TM gap above band 6 of a rectangular photonic crystal of square rods, with plane group p2gg

Light in the plane of an infinite crystal obeys −∇²E = (2πν)² εE, for the field perpendicular to the plane, where ν is 1 over the vacuum wavelength. The cell is spanned by perpendicular vectors of lengths 1 and 0.8. With centres in fractional coordinates, ε = 6 in squares of side 0.08 (parallel to the axes) centred at (0.15, 0.1), (0.35, 0.6), (0.65, 0.4) and (0.85, 0.9); ε = 6 in squares of side 0.12 (parallel to the axes) centred at (0, 1/2) and (1/2, 0); and ε = 1 elsewhere. Bound max ν₆(k) and min ν₇(k) over the Brillouin zone.

Bounds, including that on |k|, are rounded outwards (lower ones down, upper ones up). So are the percentages that bound gap/midgap, which come from the printed bounds on ν.

Wave vectors are listed in the reciprocal basis, so exp(2πi G·r) is periodic for integers G = (h, j), and |G|² = h² + 1.5625j². The squares fill f = 4×0.08²/0.8 ≈ 0.03200 and 2×0.12²/0.8 ≈ 0.03600 of the cell. So ε has mean 1.340 and Fourier coefficients 5 × Σ f F S, where F is the product of sin x/x at x = π × side × each Cartesian component of G, and S is the mean of exp(−2πi G·r) over the centres. These are the first few, with each entry calculated from unrounded values:

G | G² | F | S | coefficient
(1, 0) | 1 | 0.990, 0.976 | 0, 0 | 0
(0, 1) | 1.5625 | 0.984, 0.963 | 0, 0 | 0
(1, 1) | 2.5625 | 0.973, 0.941 | 0.476, −1 | −0.095
(2, 0) | 4 | 0.958, 0.908 | −0.309, 1 | 0.116
(2, 1) | 5.5625 | 0.943, 0.875 | −0.559, 0 | −0.084
(0, 2) | 6.25 | 0.935, 0.858 | 0.309, 1 | 0.201
(1, 2) | 7.25 | 0.926, 0.838 | −0.769, 0 | −0.114

Write [g] for a function's matrix in the kept plane waves. Ritz's method, with [ε], gives upper bounds. By Cauchy–Schwarz, multiplication by a positive g is at least the operator that is [1/g]⁻¹ on those waves and 0 on the rest. Apply that to g = c − ε, with a constant c > 6. The omitted waves then decouple and see ε = c. So replacing [ε] by c − [1/g]⁻¹ gives lower bounds, so long as each omitted wave has |k + G|² ≥ cν².

Symmetry and time reversal leave 1/4 of the zone, a quadrilateral with corners Γ = (0, 0), X = (1/2, 0), Y = (0, 1/2) and S = (1/2, 1/2). There |k| ≤ 0.8004, so c = (least omitted |G| − 0.8004)²/1.63², rounded down, serves up to ν = 1.63. Where a coarse search puts the edges:

waves | next G² | c | ν₆ at (3/8, 1/4) | ν₇ at X | time
15 | 6.25 | 1.08 | ≤ 1.263, no lower bound | ≤ 1.372, no lower bound | 4 ms
47 | 18.0625 | 4.47 | ≤ 1.210, no lower bound | ≤ 1.364, no lower bound | 6 ms
133 | 55.0625 | 16.4 | [1.152, 1.187] | [1.3490, 1.3589] | 37 ms
353 | 140.5625 | 46 | [1.1761, 1.1813] | [1.3559, 1.3574] | 0.3 s

With 353 waves, the symmetry points and corners have:

k | vacuum ν² | ν₆ | ν₇
Γ | 0, 1 (×2), 25/16 (×2), 41/16 (×4) | [1.106, 1.110] | [1.382, 1.386]
X | 1/4 (×2), 29/16 (×4), 9/4 (×2) | [1.135, 1.141] | [1.355, 1.358]
Y | 0.39 (×2), 1.39 (×4), 3.52 (×2) | [1.030, 1.034] | [1.500, 1.504]
S | 0.64 (×4), 2.64 (×4) | [1.173, 1.179] | [1.521, 1.525]

The quadratic form is convex in k. So on a triangle, the top Ritz value in the centre's six lowest states is greatest at a corner, and bounds ν₆ from above. Five triangles give ν₆ ≤ 1.2370:

corners | its ν there
Γ, Y, (1/4, 1/4) | 1.2370, 1.1117, 1.1896
Γ, X, (1/4, 1/4) | 1.1400, 1.2023, 1.2243
(1/4, 1/4), Y, (1/4, 1/2) | 1.2138, 1.0497, 1.1307
(1/4, 1/4), (1/4, 1/2), S | 1.1911, 1.1393, 1.2222
(1/4, 1/4), X, S | 1.2003, 1.1964, 1.2270

For ν₇, take the lower-bound form, replace it by its tangent in k at the centre, and add a large penalty, of rank six, on its own six lowest states there. The least eigenvalue is then at most ν₇², and concave in k, so it's least at a corner. Five triangles give ν₇ ≥ 1.2571, as the worst cell keeps the better bound that the same test gave on a larger cell, from which it was cut:

corners | its ν there | bound kept from a larger cell
Γ, (0, 1/4), (1/4, 1/4) | 1.3270, 1.3739, 1.3719 | –
Γ, X, (1/4, 1/4) | 1.3400, 1.2839, 1.3531 | –
(0, 1/4), Y, (1/4, 1/4) | 1.3838, 1.4721, 1.3937 | –
(1/4, 1/4), Y, S | 1.3879, 1.4536, 1.4541 | –
(1/4, 1/4), X, S | 1.3963, 1.2556, 1.4682 | 1.2571 on Γ, X, S

Now bisect the worst cell repeatedly, each half keeping its parent's bound if that is better.

triangles | max ν₆ ≤ | min ν₇ ≥ | gap/midgap ≥ | time
2 + 2 | 1.3052 | 1.1566 | not proved | 0.2 s
5 + 5 | 1.2370 | 1.2571 | 1.6% | 0.6 s
20 + 20 | 1.1931 | 1.3514 | 12.4% | 2.5 s
80 + 80 | 1.1824 | 1.3529 | 13.4% | 8.6 s
240 + 80 | 1.1821 | 1.3529 | 13.4% | 14 s

So 1.1821 < ν < 1.3529 has no TM mode. Conversely ν₆ ≥ 1.1761 at (3/8, 1/4) and ν₇ ≤ 1.3542 at (7/16, 0), which encloses both edges and limits the ratio to 14.1%. Before rounding, the cutoff's uncertainty in those two levels makes up 90% of the enclosures' combined width. Those two Ritz states hold 63% and 6.8% of their electric energy where ε = 6.

TE modes fill this gap: band 5 runs from below 1.138 at Y to above 1.454 at S.

With 147 waves and other sizes:

side | max ν₆ | min ν₇
0.05, 0.09 | [1.295, 1.362] | [1.371, 1.379]
0.07, 0.11 | [1.186, 1.244] | [1.354, 1.365]
0.09, 0.13 | [1.091, 1.135] | [1.325, 1.344]
0.11, 0.15 | [1.011, 1.044] | [1.273, 1.300]

Raising ε anywhere lowers every frequency, so 1.244 < ν < 1.325 stays free of TM modes even if each side errs independently by up to 0.01.